A particle in a wavy disc with the harmonics 4 and 6

A hard wall follows (0.8ρ cos t, ρ sin t), with ρ = 1 − 0.1 cos 4t + 0.05 cos 6t. Bound the lowest eigenvalue λ of the continuum −∇² inside.

Bounds, including those on the sums u and v, are rounded outwards (lower ones down, upper ones up). Percentages come from the printed bounds.

The area is 0.805π, so Faber–Krahn gives λ ≥ 7.184. In polar coordinates, these two sums solve −∇²ψ = k²ψ exactly, for k = 2.72 and 2.86:

u = J₀(2.72r) − 0.43 J₂(2.72r) cos 2θ − 1.1 J₄(2.72r) cos 4θ + 14 J₆(2.72r) cos 6θ
v = J₀(2.86r) − 0.27 J₂(2.86r) cos 2θ − 1.2 J₄(2.86r) cos 4θ + 8.7 J₆(2.86r) cos 6θ

Along the part of the wall that symmetry doesn't repeat, with each term rounded to three decimals and left out if that gives zero:

t | r, θ | u on the wall | v on the wall
0° | 0.760, 0.0° | 0.185 − 0.158 − 0.042 + 0.020 = 0.005 | 0.125 − 0.105 − 0.055 + 0.017 = −0.018
7.5° | 0.763, 9.3° | 0.181 − 0.150 − 0.034 + 0.012 = 0.009 | 0.121 − 0.100 − 0.044 + 0.010 = −0.013
15° | 0.774, 18.5° | 0.163 − 0.129 − 0.012 − 0.008 = 0.014 | 0.102 − 0.086 − 0.016 − 0.007 = −0.007
22.5° | 0.803, 27.4° | 0.119 − 0.097 + 0.017 − 0.027 = 0.012 | 0.058 − 0.064 + 0.022 − 0.022 = −0.006
30° | 0.854, 35.8° | 0.043 − 0.057 + 0.051 − 0.032 = 0.005 | −0.020 − 0.037 + 0.066 − 0.027 = −0.018
37.5° | 0.925, 43.8° | −0.056 − 0.008 + 0.082 − 0.008 = 0.010 | −0.117 − 0.005 + 0.106 − 0.006 = −0.022
45° | 0.996, 51.3° | −0.147 + 0.044 + 0.095 + 0.057 = 0.049 | −0.205 + 0.028 + 0.122 + 0.046 = −0.009
52.5° | 1.044, 58.5° | −0.202 + 0.093 + 0.072 + 0.118 = 0.081 | −0.256 + 0.059 + 0.092 + 0.096 = −0.009
60° | 1.049, 65.2° | −0.207 + 0.134 + 0.020 + 0.104 = 0.051 | −0.260 + 0.085 + 0.025 + 0.085 = −0.065
67.5° | 1.008, 71.7° | −0.160 + 0.163 − 0.031 + 0.034 = 0.006 | −0.217 + 0.104 − 0.040 + 0.027 = −0.126
75° | 0.938, 77.9° | −0.074 + 0.178 − 0.058 − 0.020 = 0.026 | −0.135 + 0.115 − 0.074 − 0.016 = −0.110
82.5° | 0.875, 84.0° | 0.012 + 0.180 − 0.063 − 0.036 = 0.093 | −0.050 + 0.118 − 0.081 − 0.030 = −0.043
90° | 0.850, 90.0° | 0.049 + 0.179 − 0.062 − 0.038 = 0.128 | −0.014 + 0.118 − 0.081 − 0.031 = −0.008

A fine grid with a bound on the second derivative proves u ≥ 0.0025 and v ≤ −0.0021 on the whole wall. As v(0) = 1, a nodal domain of v lies inside, so λ ≤ 2.86² = 8.1796. If u were negative somewhere inside, that nodal domain would have the level 2.72², and so by Faber–Krahn an area of at least 0.7816π. For r ≤ 0.2, |Jₘ(x)| ≤ (x/2)ᵐ/m! gives u ≥ J₀(0.544) − 0.017 > 0. The remaining area 0.765π is too small. So u is positive, and by Barta λ ≥ 2.72² = 7.3984. Linear programs for the coefficients, which must leave a margin for the gaps in the grid, give:

highest order | lower | upper | gap/upper | time
0 | 5.2 | 10.1 | 49% | 0.1 s
2 | 6.55 | 9.01 | 27% | 0.2 s
4 | 6.98 | 8.42 | 17% | 0.2 s
8 | 7.45 | 8.12 | 8.3% | 0.3 s
14 | 7.66 | 7.92 | 3.3% | 0.5 s
22 | 7.73 | 7.86 | 1.7% | 0.6 s
34 | 7.760 | 7.828 | 0.87% | 0.9 s

The best lower bound, 7.760, beats Faber–Krahn by 8.0%.